Shooting with a truncated series for a Coulomb-plus-linear potential in three dimensions

(a) A particle in three dimensions has H = −∇² + V with V = r/20 − 4/r (ħ²/2m = 1). E₀ is its lowest energy. Enclose E₀ with a few terms of a Taylor series.
(b) As in (a), with V = r/20 − 10/r.

(a) The ground state has no node, so work among radial states. Here ∇²ψ = ψ″ + 2ψ′/r, with weight r².

Solve (H − E)Pφ = 0 by a series P = Σcₙrⁿ with c₀ = 1, and cut it off, leaving (H − E)Pφ = Rφ. If P > 0 and R ≥ 0, Barta's inequality gives E₀ ≥ E. If R ≤ 0 up to a first zero of P, then Pφ cut off there is a trial state, and E₀ ≤ E.

With E = −4 and φ = e^(−2r), n(n + 1)cₙ = (4n − 4)cₙ₋₁ + (1/20)cₙ₋₃. So c₁ = 0/2 = 0 and c₂ = 0/6 = 0. Stopping there,
  P = 1 > 0
  R = r/20 ≥ 0
so E₀ ≥ −4.

With E = −39/10 and φ = e^(−2r), n(n + 1)cₙ = (4n − 4)cₙ₋₁ − (1/10)cₙ₋₂ + (1/20)cₙ₋₃. So c₁ = 0/2 = 0 and c₂ = (−1/10)/6 = −1/60. Stopping there,
  P(10) = 1 − 5/3 < 0
  −R = r³/1200 − r²/600 + r/12 = (1/1200)r(r − 1)² + 33r/400 ≥ 0 up to r = 10
so E₀ ≤ −39/10 = −3.9.

So −4.000 ≤ E₀ ≤ −3.900, a gap of 2.5% of the kinetic energy (4.04). Numerically (uncertified) E₀ ≈ −3.9626. On the same scale the lower bound misses it by 0.93%, and the upper by 1.5%.

(b) With E = −25 and φ = e^(−5r), n(n + 1)cₙ = (10n − 10)cₙ₋₁ + (1/20)cₙ₋₃. So c₁ = 0/2 = 0 and c₂ = 0/6 = 0. Stopping there,
  P = 1 > 0
  R = r/20 ≥ 0
so E₀ ≥ −25.

With E = −249/10 and φ = e^(−5r), n(n + 1)cₙ = (10n − 10)cₙ₋₁ − (1/10)cₙ₋₂ + (1/20)cₙ₋₃. So c₁ = 0/2 = 0 and c₂ = (−1/10)/6 = −1/60. Stopping there,
  P(10) = 1 − 5/3 < 0
  −R = r³/1200 − r²/600 + 17r/60 = (1/1200)r(r − 1)² + 113r/400 ≥ 0 up to r = 10
so E₀ ≤ −249/10 = −24.9.

So −25.000 ≤ E₀ ≤ −24.900, a gap of 0.40% of the kinetic energy (25.0). Numerically (uncertified) E₀ ≈ −24.9850. On the same scale the lower bound misses it by 0.060%, and the upper by 0.34%.